Testing the largest local energy for a quadratic-plus-quartic potential in three dimensions

(a) A particle in three dimensions has H = −∇² + V with V = r⁴/2 + 2r² (ħ²/2m = 1). E₀ is its lowest energy. The ground state has no node, so work among radial states. Here ∇²ψ = ψ″ + 2ψ′/r, with weight r². Let φ > 0 have −φ′/φ = W, where W = r/2 − 2r². Prove or refute the claim E₀ ≤ sup Hφ/φ.
(b) A particle in three dimensions has H = −∇² + V with V = r⁴/2 + 2r² (ħ²/2m = 1). E₀ is its lowest energy with angular momentum ℓ = 1. Writing ψ = rYf(r), with Y a spherical harmonic, makes f a radial function in 5 dimensions, with ∇²f = f″ + 4f′/r and weight r⁴. Let φ > 0 stand for f and have −φ′/φ = W, where W = −2r². Prove or refute the claim E₀ ≤ sup Hφ/φ.
(c) A particle in three dimensions has H = −∇² + V with V = r⁴/2 + 2r² (ħ²/2m = 1). E₀ is its lowest energy with angular momentum ℓ = 3. Writing ψ = r³Yf(r), with Y a spherical harmonic, makes f a radial function in 9 dimensions, with ∇²f = f″ + 8f′/r and weight r⁸. Let φ > 0 stand for f and have −φ′/φ = W, where W = −2r². Prove or refute the claim E₀ ≤ sup Hφ/φ.

Bounds are rounded outwards (lower ones down, upper ones up). Gaps and percentages come from the rounded numbers as printed.

(a) The local energy is U = Hφ/φ = V + div W − W², where div W = W′ + 2W/r. Here
  div W = 3/2 − 8r and W² = 4r⁴ − 2r³ + r²/4
  U = −7r⁴/2 + 2r³ + 7r²/4 − 8r + 3/2
  3/2 − U = 7r⁴/2 − 2r³ − 7r²/4 + 8r = r(r − 3/2)²(7r/2 + 32/9) + 89r³/18 + 25r²/24 ≥ 0
so sup U ≤ 3/2 = 1.5. That would bound E₀ if φ were a trial state, but it is not normalizable.

The other half of Barta's inequality, E₀ ≥ inf U, holds for any other W too, and needs no decay. With W = ar, U = r⁴/2 + (2 − a²)r² + 3a, and inf U is largest near a = 1.70. For W = 5r/3,
  div W = 5 and W² = 25r²/9
  U = r⁴/2 − 7r²/9 + 5
  U − 14/3 = r⁴/2 − 7r²/9 + 1/3 = (1/2)(r² − 7/9)² + 5/162 ≥ 0
so E₀ ≥ 14/3 > 4.66. That exceeds 3/2, so the claim is false.

Upper bound. The state ψ = e^(−ar²/2) has ⟨rⁿ⁺²⟩/⟨rⁿ⟩ = (n + 3)/(2a), and kinetic energy 3a/2. So ⟨H⟩ = 3a/2 + 15/(8a²) + 3/a, which has a minimum near a = 1.83, and a = 2 gives E₀ ≤ 3 + 15/32 + 3/2 = 159/32 < 4.97.

So 4.66 ≤ E₀ ≤ 4.97, a gap of 6.3% of the zero-point energy. Numerically (uncertified) E₀ ≈ 4.935. On the same scale the lower bound misses it by 5.6%, and the upper by 0.71%.

(b) The local energy is U = Hφ/φ = V + div W − W², where div W = W′ + 4W/r. Here
  div W = −12r and W² = 4r⁴
  U = −7r⁴/2 + 2r² − 12r
  −U = r(r − 1)²(7r/2 + 7) + 17r²/2 + 5r ≥ 0
so sup U ≤ 0. That would bound E₀ if φ were a trial state, but it is not normalizable.

With W = ar, U = r⁴/2 + (2 − a²)r² + 5a, and inf U is largest near a = 1.83. For W = 7r/4,
  div W = 35/4 and W² = 49r²/16
  U = r⁴/2 − 17r²/16 + 35/4
  U − 49/6 = r⁴/2 − 17r²/16 + 7/12 = (1/2)(r² − 17/16)² + 29/1536 ≥ 0
so E₀ ≥ 49/6 > 8.166. That exceeds 0, so the claim is false.

Upper bound. The state f = e^(−ar²/2) has ⟨rⁿ⁺²⟩/⟨rⁿ⟩ = (n + 5)/(2a), and kinetic energy 5a/2. So ⟨H⟩ = 5a/2 + 35/(8a²) + 5/a, which has a minimum near a = 1.95, and a = 2 gives E₀ ≤ 5 + 35/32 + 5/2 = 275/32 < 8.594.

So 8.166 ≤ E₀ ≤ 8.594, a gap of 5.0% of the height above the bottom of the well. Numerically (uncertified) E₀ ≈ 8.5731. On the same scale the lower bound misses it by 4.7%, and the upper by 0.24%.

(c) The local energy is U = Hφ/φ = V + div W − W², where div W = W′ + 8W/r. Here
  div W = −20r and W² = 4r⁴
  U = −7r⁴/2 + 2r² − 20r
  −U = r(r − 3/2)²(7r/2 + 80/9) + 29r³/18 + 403r²/24 ≥ 0
so sup U ≤ 0. That would bound E₀ if φ were a trial state, but it is not normalizable.

With W = ar, U = r⁴/2 + (2 − a²)r² + 9a, and inf U is largest near a = 2.05. For W = 2r,
  div W = 18 and W² = 4r²
  U = r⁴/2 − 2r² + 18
  U − 16 = r⁴/2 − 2r² + 2 = (1/2)(r² − 2)² ≥ 0
so E₀ ≥ 16. That exceeds 0, so the claim is false.

Upper bound. The state f = e^(−ar²/2) has ⟨rⁿ⁺²⟩/⟨rⁿ⟩ = (n + 9)/(2a), and kinetic energy 9a/2. So ⟨H⟩ = 9a/2 + 99/(8a²) + 9/a, which has a minimum near a = 2.14, and a = 2 gives E₀ ≤ 9 + 99/32 + 9/2 = 531/32 < 16.60.

So 16.00 ≤ E₀ ≤ 16.60, a gap of 3.6% of the height above the bottom of the well. Numerically (uncertified) E₀ ≈ 16.508. On the same scale the lower bound misses it by 3.1%, and the upper by 0.56%.